IMS localization for one electron and a row of nuclei

(a) One electron has H = −∇² − Σ2Zᵢ/rᵢ in Rydberg units, with fixed charges Z = (1, 1, 1, 1) on a line at x = (0, 15, 30, 40). Enclose its lowest energy E₀, without the nuclei's repulsion.
(b) As in (a), with x = (0, 24, 48, 64).

Bounds are rounded outwards (lower ones down, upper ones up), and each ramp's cost is rounded up. Percentage gaps come from the rounded numbers as printed.

(a) Sharing the kinetic energy in proportion to the charges gives the united atom's energy. The united atom gives E₀ ≥ −(1 + 1 + 1 + 1)² = −16. To use the distances, write H = ΣJHJ − Σ|∇J|² for cut-offs J on overlapping slabs, with ΣJ² = 1. A cosine ramp of width w costs π²/(4w²) < 5/(2w²), and a slab pays for its narrower ramp. With the kinetic energy a slab's own nucleus gives at least −Z², and each other one at least −2Z over its distance from the slab.

With the ramps on [9, 12], [23, 26] and [33, 36], the slabs give
  around x = 0: −1 − 2/3 − 1/9 − 1/14 − 5/18 = −134/63 > −2.13
  around x = 15: −1 − 2/9 − 1/2 − 1/7 − 5/18 = −15/7 > −2.15
  around x = 30: −1 − 2/23 − 1/4 − 1/2 − 5/18 = −1751/828 > −2.12
  around x = 40: −1 − 2/33 − 1/9 − 2/3 − 5/18 = −419/198 > −2.12
and E₀ is at least the least of these.

The 1s state of charge Z has ⟨1/r⟩ = 1/R − (1/R + Z)e^(−2ZR) about a point at distance R. The 1s state at x = 30 gives E₀ ≤ −1 − 1/15 + 31e^(−60)/15 − 2/15 + 32e^(−30)/15 − 1/5 + 11e^(−20)/5 < −1.39.

So −2.15 ≤ E₀ ≤ −1.39, a gap of 55% of the upper bound's size.

(b) The united atom gives E₀ ≥ −(1 + 1 + 1 + 1)² = −16.

With the ramps on [14, 19], [36, 41] and [53, 58], the slabs give
  around x = 0: −1 − 2/5 − 2/29 − 2/45 − 1/10 = −4211/2610 > −1.62
  around x = 24: −1 − 1/7 − 2/7 − 2/23 − 1/10 = −2601/1610 > −1.62
  around x = 48: −1 − 1/18 − 1/6 − 1/3 − 1/10 = −149/90 > −1.66
  around x = 64: −1 − 2/53 − 2/29 − 2/5 − 1/10 = −4939/3074 > −1.61
and E₀ is at least the least of these.

The 1s state at x = 48 gives E₀ ≤ −1 − 1/24 + 49e^(−96)/24 − 1/12 + 25e^(−48)/12 − 1/8 + 17e^(−32)/8 < −1.24.

So −1.66 ≤ E₀ ≤ −1.24, a gap of 34% of the upper bound's size.